Relaxation rate of a facilitated spin chain with a softened constraint

In equilibrium the sites of an infinite chain independently hold 0 or 1, with probabilities 1/4 and 3/4. Site i is redrawn at rate 1 if all of {i − 1, i + 1} are 1, and at rate 1/100 otherwise. Bound the generator's gap Δ.

All bounds are rounded outwards (lower ones down, upper ones up). The percentage width comes from the printed bounds, as does the percentage after “at least”, which is rounded down.

Minus the generator is H = Σhᵢ, where hᵢ = g(1 − average over site i), and the rate g depends on the context, which is written with a dot for that site. Comparison with independent sites gives Δ ≥ 1/100.

On 2 free sites (in parentheses) between fixed ones, the nonzero blocks of H are
0(00,01,10,11)0: [[6,−3,−3,0], [−1,4,0,−3], [−1,0,4,−3], [0,−1,−1,2]]/400, eigenvalues 0, 1/100 (×2), 1/50
0(00,01,10,11)1 (and 1 more with this spectrum): [[6,−3,−3,0], [−1,4,0,−3], [−1,0,301,−300], [0,−1,−100,101]]/400, characteristic polynomial x(100x − 1)(40000x² − 40800x + 701), eigenvalues 0, 1/100, 0.0175, 1.00
1(00,01,10,11)1: [[6,−3,−3,0], [−1,301,0,−300], [−1,0,301,−300], [0,−100,−100,200]]/400, characteristic polynomial x(400x − 301)(400x² − 507x + 8), eigenvalues 0, 0.0160, 301/400, 1.25

On 3 free sites, the nonzero blocks of H are
0(000,001,010,011,100,101,110,111)0: [[9,−3,−3,0,−3,0,0,0], [−1,7,0,−3,0,−3,0,0], [−1,0,7,−3,0,0,−3,0], [0,−1,−1,5,0,0,0,−3], [−1,0,0,0,7,−3,−3,0], [0,−1,0,0,−1,302,0,−300], [0,0,−1,0,−1,0,5,−3], [0,0,0,−1,0,−100,−1,102]]/400, eigenvalues 0, 1/100 (×2), 0.0159, 1/50 (×2), 0.0291, …
0(000,001,010,011,100,101,110,111)1 (and 1 more with this spectrum): [[9,−3,−3,0,−3,0,0,0], [−1,7,0,−3,0,−3,0,0], [−1,0,304,−300,0,0,−3,0], [0,−1,−100,104,0,0,0,−3], [−1,0,0,0,7,−3,−3,0], [0,−1,0,0,−1,302,0,−300], [0,0,−1,0,−1,0,302,−300], [0,0,0,−1,0,−100,−100,201]]/400, eigenvalues 0, 1/100, 0.0153, 0.0188, 0.0269, …
1(000,001,010,011,100,101,110,111)1: [[9,−3,−3,0,−3,0,0,0], [−1,7,0,−3,0,−3,0,0], [−1,0,601,−300,0,0,−300,0], [0,−1,−100,401,0,0,0,−300], [−1,0,0,0,7,−3,−3,0], [0,−1,0,0,−1,302,0,−300], [0,0,−100,0,−1,0,401,−300], [0,0,0,−100,0,−100,−100,300]]/400, eigenvalues 0, 0.0149, 0.0175, 0.0267, 0.686, …

A short certificate, checked exactly, is M = {h₁,h₂} + ΣᵢΣ_P aᵢ(P) g(P) Pᵢ ≥ 0, where h = Σg(P) P, with one projector P for each context:
context | g | a₁, a₂ | g − Σa
0·0 | 1/100 | −0.001, −0.002 | 0.013
0·1 | 1/100 | 0.001, −0.004 | 0.013
1·0 | 1/100 | −0.004, 0.001 | 0.013
1·1 | 1 | 0.5, 0.487 | 0.013
The anticommutators have total weight 1 at distance 1, as in H², and farther terms commute and have products ≥ 0. So the translates of M add up to at most H² − 0.013H, and Δ ≥ 0.013.

Upper bounds. A test function Σₓe^(ikx)uₓ gives Δ ≤ f/S, its Dirichlet form over its variance, per site. Below, [w] is 1 where the string w occurs and 0 elsewhere. For u = [00] at k = 0, f sums probability × rate × |change|² over one direction of each move that contributes: 0(1→0)0 3/64 × 1/400 × 4; 0(1→0)1 9/64 × 1/400 × 1; 1(1→0)0 9/64 × 1/400 × 1. S is the Fourier sum of the covariances at all distances, and both come from unrounded values. The best few distinct bounds from each length of string, with k the best multiple of π/2 or π/3 for each u:
u | mean | covariance at distance 0, 1, … | k | S | f | Δ ≤
[0] | 1/4 | 3/16 | 0 | 3/16 | 0.1063 | 0.567
[00] | 1/16 | 15/256, 3/256 | 0 | 21/256 | 3/2560 | 1/70
[11] | 9/16 | 63/256, 27/256 | π | 9/256 | 9/12800 | 1/50
[000] | 1/64 | 63/4096, 15/4096, 3/4096 | 0 | 99/4096 | 99/204800 | 1/50
[001] | 3/64 | 183/4096, −9/4096, −9/4096 | 0 | 147/4096 | 123/204800 | 41/2450
[1001] | 9/256 | 0.0339, −81/65536, −81/65536, 27/65536 | 2π/3 | 0.0372 | 0.000711 | 0.0192
[10001] | 9/1024 | 0.00871, −0.0000772, −0.0000772, −0.0000772, … | π | 0.00892 | 0.000242 | 0.0272
[001001] | 9/4096 | 0.00219, −4.83×10⁻⁶, −4.83×10⁻⁶, 0.0000982, … | 2π/3 | 0.00241 | 0.0000808 | 0.0336
Optimizing u on 2, 3, 7, 9 sites (2, 4, 64, 256 parameters, 0.6 s) gives Δ ≤ 0.014267, 0.0142016, 0.0142014, 0.0142014 at k = 0.

Lower bounds. Let εₘ be the least nonzero level of m consecutive terms with the worst fixed boundary. Terms more than 1 apart commute, so their products are ≥ 0, and ‖h‖ ≤ 1. Squaring the block and adding its translates, as Knabe did, then gives Δ ≥ (mεₘ − 1)/(m − 1), which no length below makes positive. More flexibly, a semidefinite program makes Σᵢⱼhᵢhⱼ/(m − |i − j|) − γΣhᵢ/m + Y⊗1 − 1⊗Y ≥ 0 on the block, where Y acts on the excited states of m − 1 terms, within each class of strings that they connect. Over all translates Y cancels and only distant products are missing, so H² ≥ γH and Δ ≥ γ.
m | largest matrix | εₘ ≥ | that boundary | unknowns in Y | γ | seconds
2 | 4 | 1/100 | 0…0 | 4 | 0.01399 | 0.02
3 | 8 | 1/100 | 0…0 | 24 | 0.0141991 | 0.03
4 | 16 | 1/100 | 0…0 | 112 | 0.0142009 | 0.04
5 | 32 | 1/100 | 0…0 | – | not run | <0.01
6 | 64 | 1/100 | 0…0 | – | not run | 0.01
7 | 128 | 0.0099999 | 0…0 | – | not run | 0.04
8 | 256 | 0.0099999 | 0…0 | – | not run | 0.1

What mattered at m = 4. Each version of that inequality is limited by a worst block state (uncertified), whose products at distance 0, 1, … add up to about the best γ, in units of its energy. With Y = 0 it has 50, ≈0, ≈0, 50% of its energy on successive terms (averaged over degenerate states), whereas Y forces equal shares.
version | % of its energy in the leading contexts | products by distance | γ
Y = 0 | 0·1: 37.5, 1·0: 37.5, 0·0: 25.0 | 0.0100, ≈0, ≈0, ≈0 | 0.00999
no products beyond distance 1 | 0·1: 36, 1·0: 36, 0·0: 28, the rest: <1 | 0.0114, 0.0027 | 0.01404
full | 0·0: 34, 0·1: 33, 1·0: 33, the rest: <1 | 0.0113, 0.0028, 0.0001, ≈0 | 0.0142009

So 0.0142009 ≤ Δ ≤ 0.0142014, a width of 0.0035% of the upper bound. The level ε₈ ≤ 0.0100001, with 50, ≈0, ≈0, ≈0, ≈0, ≈0, ≈0, 50% of its energy on successive terms (averaged over its degenerate states), lies at least 29% below Δ: the ends put it inside the bulk gap.